Whole electrons as constraints: TeO⁺ as its bond stretches, (7e, 6o)

The bond length is set to r = 1.79, 3.6, 4.5 and 5.7 Å. At each point H is the Coulomb Hamiltonian of 7 electrons in the 6 active orbitals of a ²B₁ CASSCF/def2-SVP (core potential on Te) solution, with 12 inner orbitals (7 a₁, 1 a₂, 2 b₁, 2 b₂) kept full. This finite model is defined by its integrals in double precision, and its lower bounds say nothing about the continuum.

The active orbitals are rotated to diagonalize their Löwdin population on one side of the bond, A (Te), assigned to A if that exceeds ½, and made natural within each side. At 5.7 Å, A has orbitals 1, 2 and 3 of these (C2v labels):
1 (a₁): Te 5pσ
2 (b₁): Te 5pπ
3 (b₂): Te 5pπ
4 (b₁): O 2pπ
5 (a₁): O 2pσ
6 (b₂): O 2pπ

E(r) is H's lowest doublet eigenvalue, in millihartree (mEh) from −341.492 hartree, and the stretching energy is E(5.7 Å) − E(1.79 Å). Do the density-matrix lower bounds share out fractions of an electron, and what does it buy to forbid that?

Energy bounds are rounded outwards (lower ones down, upper ones up). The gaps and percentages that follow come from the printed numbers, and are rounded up where marked ≤.

⟨H⟩ is linear in the one- and two-electron density matrices (the moments), so its minimum under conditions that every state obeys is a lower bound, here certified in interval arithmetic. The minimizing moments are called the optimum. With annihilators a, occupations n = a†a and their total N, ⟨B†B⟩ ≥ 0 for any linear combination B of monomials aa (D), a†a† (Q) or a†a (G). For aaa (T1) or a†aa (T2), the three-electron terms cancel in ⟨B†B + BB†⟩ ≥ 0. With S_z = S = 1/2, the sum rules are ⟨X(N↑ − 4)⟩ = ⟨X(N↓ − 3)⟩ = ⟨XS₊⟩ = 0 for X = 1 or a†a.

A count K, meaning a sum of occupations with integer coefficients, has integer eigenvalues, so ⟨(K − j)(K − j − 1)⟩ ≥ 0 for every whole j. This cut is linear in the moments. It says that if ⟨K⟩ has the fractional part f, then K's variance is at least f(1 − f), where G only asks for 0.

Full CI gives a numerically exact trial state Ψ, and a stretching energy of 64.509 mEh. Each lower bound below is followed by its gap to the trial energy, as a share of that. N_A counts the active electrons on A, and is listed by its mean and variance (rounded and uncertified). A ! marks a variance that no state could have.
r | E ≤ | N_A in Ψ | E ≥ by DQG | its N_A | E ≥ by DQG+T1+T2 | its N_A
1.79 Å | −0.088 | 2.813, 0.506 | −7.45 (11%) | 2.826, 0.467 | −1.111 (1.6%) | 2.815, 0.498
3.6 Å | 64.144 | 3.002, 0.004 | 58.57 (8.6%) | 3.119, 0.005 ! | 59.43 (7.3%) | 3.122, 0.005 !
4.5 Å | 64.531 | 3.000, 0.000 | 56.42 (13%) | 3.148, 0.000 ! | 56.71 (12%) | 3.154, 0.001 !
5.7 Å | 64.421 | 3.000, 0.000 | 53.20 (17%) | 3.168, 0.000 ! | 53.36 (17%) | 3.173, 0.000 !
So at 5.7 Å, DQG and DQG+T1+T2 share the charge between the sides as no state or mixture of states could.

At 5.7 Å, Ψ has the leading weights |111211⟩ 1.00 (digits are occupations), and the mean occupations 1.00, 1.00, 1.00, 2.00, 1.00, 1.00. The DQG optimum has 1.11, 1.03, 1.03, 1.73, 1.05, 1.05. A search over coefficients 0 and ±1 now adds, at first one at a time, cuts that are violated by over 0.001 (n with no arrow counts both spins). Each line describes the optimum under the cuts above it, only the first few are shown, and a sum marked ≈ was taken before rounding. From DQG, each line's cut is the best of up to six tried, except an opening one for N_A.

From DQG, where E ≥ 53.20:
K = N_A = n₁ + n₂ + n₃ has the mean 1.114 + 1.027 + 1.027 ≈ 3.168 and, from its terms' variances and covariances, the variance 0.101 + 0.027 + 0.026 + 2(−0.052 − 0.051 + 0.026) ≈ 0.000, below 0.168×0.832 = 0.140 (in Ψ, 3.000 and 0.000). Imposing ⟨(K − 3)(K − 4)⟩ ≥ 0 gives E ≥ 64.420, with 99.99% of the gap closed.

From DQG+T1+T2, where E ≥ 53.36:
K = N_A = n₁ + n₂ + n₃ has the mean 3.173 and the variance 0.000, below 0.173×0.827 = 0.143 (in Ψ, 3.000 and 0.000). Imposing ⟨(K − 3)(K − 4)⟩ ≥ 0 gives E ≥ 64.420, with 99.99% of the gap closed.

At 3.6 Å, the orbitals are 1 [Te 5pσ, a₁], 2 [Te 5pπ, b₁], 3 [Te 5pπ, b₂], 4 [O 2pπ, b₁], 5 [O 2pπ, b₂] and 6 [O 2pσ, a₁], with the first 3 on A. Ψ has the leading weights |111211⟩ 0.9956, |211210⟩ 0.0030, |011212⟩ 0.0012, and the mean occupations 1.00, 1.00, 1.00, 2.00, 1.00, 1.00. The DQG optimum has 1.06, 1.04, 1.02, 1.69, 1.03, 1.16.

From DQG, where E ≥ 58.57:
K = N_A = n₁ + n₂ + n₃ has the mean 1.058 + 1.044 + 1.018 ≈ 3.119 and, from its terms' variances and covariances, the variance 0.062 + 0.043 + 0.019 + 2(−0.040 − 0.017 − 0.002) ≈ 0.005, below 0.119×0.881 = 0.105 (in Ψ, 3.002 and 0.004). Imposing ⟨(K − 3)(K − 4)⟩ ≥ 0 gives E ≥ 63.179, with 83% of the gap closed.
K = n₁ + n₆ − n₂ has the mean 1.083 and the variance 0.041, below 0.083×0.917 = 0.076 (in Ψ, 1.000 and 0.000). Imposing ⟨(K − 1)(K − 2)⟩ ≥ 0 gives E ≥ 63.196, with 83% of the gap closed so far.

From DQG+T1+T2, where E ≥ 59.43:
K = N_A = n₁ + n₂ + n₃ has the mean 3.122 and the variance 0.005, below 0.122×0.878 = 0.107 (in Ψ, 3.002 and 0.004). Imposing ⟨(K − 3)(K − 4)⟩ ≥ 0 gives E ≥ 63.807, with 93% of the gap closed.
K = n₄ + n₅ has the mean 2.9870 and the variance 0.0087, below 0.9870×0.0130 = 0.0128 (in Ψ, 2.9998 and 0.0004). Imposing ⟨(K − 2)(K − 3)⟩ ≥ 0 gives E ≥ 63.852, with 94% of the gap closed so far.

The lower bounds after up to 43 such cuts each (at most 12 a round), with the share of each gap that the cut for N_A alone closes, and that all of them close (– if the search found none violated by over 0.001 at the start, or there was no gap):
r | DQG and cuts | N_A alone | all cuts | DQG+T1+T2 and cuts | N_A alone | all cuts
1.79 Å | −7.39 (11%) | – | 0.8% | −1.111 (1.6%) | – | –
3.6 Å | 63.249 (1.4%) | 83% (E ≥ 63.179) | 84% | 63.861 (0.44%) | 93% (E ≥ 63.807) | 94%
4.5 Å | 64.487 (0.068%) | 99.5% (E ≥ 64.487) | 99.5% | 64.513 (0.028%) | 99.8% (E ≥ 64.513) | 99.8%
5.7 Å | 64.420 (≤ 0.0016%) | 99.99% (E ≥ 64.420) | 99.99% | 64.420 (≤ 0.0016%) | 99.99% (E ≥ 64.420) | 99.99%

At 5.7 Å, DQG with cuts (0.4 s, the whole search included) is tighter than DQG+T1+T2 without (1.1 s). In this orbital space the stretching energy is at least 53.20 − (−0.088) = 53.288 mEh by DQG, and at least 64.420 − (−0.088) = 64.508 by DQG+T1+T2 and cuts.